Sharing out the kinetic energy in BeHe₂H₂⁹⁺ as a piece of the face-centred cubic lattice

Nuclei 1–5, of charges 1, 2, 1, 4, 2, are fixed at (0,0,0), (0,2,0), (1,0,1), (1,1,0) and (2,1,1), in units of 1/√2. An electron in ℝ³, at distances r₁, …, r₅ from them, has H = −½Δ − 1/r₁ − 2/r₂ − 1/r₃ − 4/r₄ − 2/r₅ in atomic units. How well do fragments of fewer than 5 nuclei bound its ground energy E from below?

Bounds are rounded outwards (lower ones down, upper ones up). Gaps, and the percentages of them closed, come from the printed bounds.

The point group is C₁, and no two sites are equivalent. The distances are
site | to 1 | to 2 | to 3 | to 4 | to 5
1 | 0 | 1.41 | 1 | 1 | 1.73
2 | 1.41 | 0 | 1.73 | 1 | 1.73
3 | 1 | 1.73 | 0 | 1 | 1
4 | 1 | 1 | 1 | 0 | 1
5 | 1.73 | 1.73 | 1 | 1 | 0

If H is an average of Hamiltonians with charges on fewer sites, E is at least the average of their ground energies, since H's ground state is a trial state for each of these fragments. Single atoms do best with charge 10 each and the weights 1/10, 1/5, 1/10, 2/5 and 1/5, which gives E ≥ −50. For more sites, a search with linear programs picks weights, and charges in steps of 0.5. Beyond pairs it skips some sets of sites, favouring the most spread out. Pairs are certified in spheroidal coordinates, larger fragments by Birman–Schwinger.

With nearest-neighbour pairs:
−½Δ − 5/r₁ − 5/r₄ (sites 1 apart) ≥ −18.12, weight 1/5
−½Δ − 5/r₂ − 5/r₄ (sites 1 apart) ≥ −18.12, weight 2/5
−½Δ − 5/r₃ − 5/r₅ (sites 1 apart) ≥ −18.12, weight 1/5
−½Δ − 5/r₄ − 5/r₅ (sites 1 apart) ≥ −18.12, weight 1/5
The charges add up: (1/5)(5) = 1 on {1}; (2/5)(5) = 2 on {2}; (1/5)(5) = 1 on {3}; (1/5)(5) + (2/5)(5) + (1/5)(5) = 4 on {4}; (1/5)(5) + (1/5)(5) = 2 on {5}. So E ≥ −(1/5)(18.12) − (2/5)(18.12) − (1/5)(18.12) − (1/5)(18.12) ≥ −18.12.

With all pairs:
−½Δ − 5/r₁ − 5/r₄ (sites 1 apart) ≥ −18.12, weight 1/5
−½Δ − 5/r₂ − 5/r₄ (sites 1 apart) ≥ −18.12, weight 1/5
−½Δ − 5/r₂ − 5/r₅ (sites 1.73 apart) ≥ −15.43, weight 1/5
−½Δ − 5/r₃ − 5/r₄ (sites 1 apart) ≥ −18.12, weight 1/5
−½Δ − 5/r₄ − 5/r₅ (sites 1 apart) ≥ −18.12, weight 1/5
The charges add up: (1/5)(5) = 1 on {1}; (1/5)(5) + (1/5)(5) = 2 on {2}; (1/5)(5) = 1 on {3}; (1/5)(5) + (1/5)(5) + (1/5)(5) + (1/5)(5) = 4 on {4}; (1/5)(5) + (1/5)(5) = 2 on {5}. So E ≥ −(1/5)(18.12) − (1/5)(18.12) − (1/5)(15.43) − (1/5)(18.12) − (1/5)(18.12) ≥ −17.59.

With triples:
−½Δ − 3/r₁ − 4/r₄ − 3/r₅ (sites 1, 1.73, 1 apart) ≥ −14.16, weight 1/3
−½Δ − 3/r₂ − 3/r₃ − 4/r₄ (sites 1.73, 1, 1 apart) ≥ −14.16, weight 1/3
−½Δ − 3/r₂ − 4/r₄ − 3/r₅ (sites 1, 1.73, 1 apart) ≥ −14.16, weight 1/3
The charges add up: (1/3)(3) = 1 on {1}; (1/3)(3) + (1/3)(3) = 2 on {2}; (1/3)(3) = 1 on {3}; (1/3)(4) + (1/3)(4) + (1/3)(4) = 4 on {4}; (1/3)(3) + (1/3)(3) = 2 on {5}. So E ≥ −(1/3)(14.16) − (1/3)(14.16) − (1/3)(14.16) ≥ −14.16.

With quadruples:
−½Δ − 2/r₁ − 2/r₂ − 4/r₄ − 2.5/r₅ (sites 1.41, 1, 1.73, 1, 1.73, 1 apart) ≥ −14.60, weight 1/2
−½Δ − 2/r₂ − 2/r₃ − 4/r₄ − 1.5/r₅ (sites 1.73, 1, 1.73, 1, 1, 1 apart) ≥ −13.64, weight 1/2
The charges add up: (1/2)(2) = 1 on {1}; (1/2)(2) + (1/2)(2) = 2 on {2}; (1/2)(2) = 1 on {3}; (1/2)(4) + (1/2)(4) = 4 on {4}; (1/2)(2.5) + (1/2)(1.5) = 2 on {5}. So E ≥ −(1/2)(14.60) − (1/2)(13.64) ≥ −14.12.

All 5 nuclei together, with 8 Sturmian shells each, give −14.18 ≤ E ≤ −13.86 in 1.0 s. Gaps are measured from −13.86.
fragments | site sets tried | lower | gap/(−E) | previous gap closed | added time
atoms | 5 | −50 | 261% | – | –
nearest-neighbour pairs | 6 | −18.12 | 31% | 88% | 0.1 s
all pairs | 10 | −17.59 | 27% | 12% | 0.2 s
triples | 7 | −14.16 | 2.2% | 92% | 8.0 s
quadruples | 4 | −14.12 | 1.9% | 13% | 17 s
About 24% of the last gap is slack in the fragments' own floors, judging by uncertified energies.

By weight, the chosen pairs are 1.15 apart, against 1.26 over all 10 pairs. Searching again without one pair takes −17.59 to −21.18 for {2,4}, −21.18 for {4,5}, −17.59 for {1,4}, −17.59 for {2,5} and −17.59 for {3,4}. The pair bound lets each fragment choose its own state, with these uncertified moments:
state | ⟨−½Δ⟩ | ⟨1/r⟩ at 1 | ⟨1/r⟩ at 2 | ⟨1/r⟩ at 3 | ⟨1/r⟩ at 4 | ⟨1/r⟩ at 5
{1,4}, charges 5, 5 | 11.0 | 2.91 | – | – | 2.91 | –
{2,4}, charges 5, 5 | 11.0 | – | 2.91 | – | 2.91 | –
{2,5}, charges 5, 5 | 12.3 | – | 2.77 | – | – | 2.77
{3,4}, charges 5, 5 | 11.0 | – | – | 2.91 | 2.91 | –
{4,5}, charges 5, 5 | 11.0 | – | – | – | 2.91 | 2.91
all 5 | 7.9 | 1.00 | 1.01 | 1.02 | 3.96 | 1.03
On average they pay 11.3 of kinetic energy for 28.9 of attraction, where the real state pays 7.9 for 21.8.

The nuclei repel by at least 33.03, so the −18.12 from nearest-neighbour pairs, unlike the atoms' bound, puts this geometry above −8, the energy of Be³⁺ and 4 distant bare nuclei.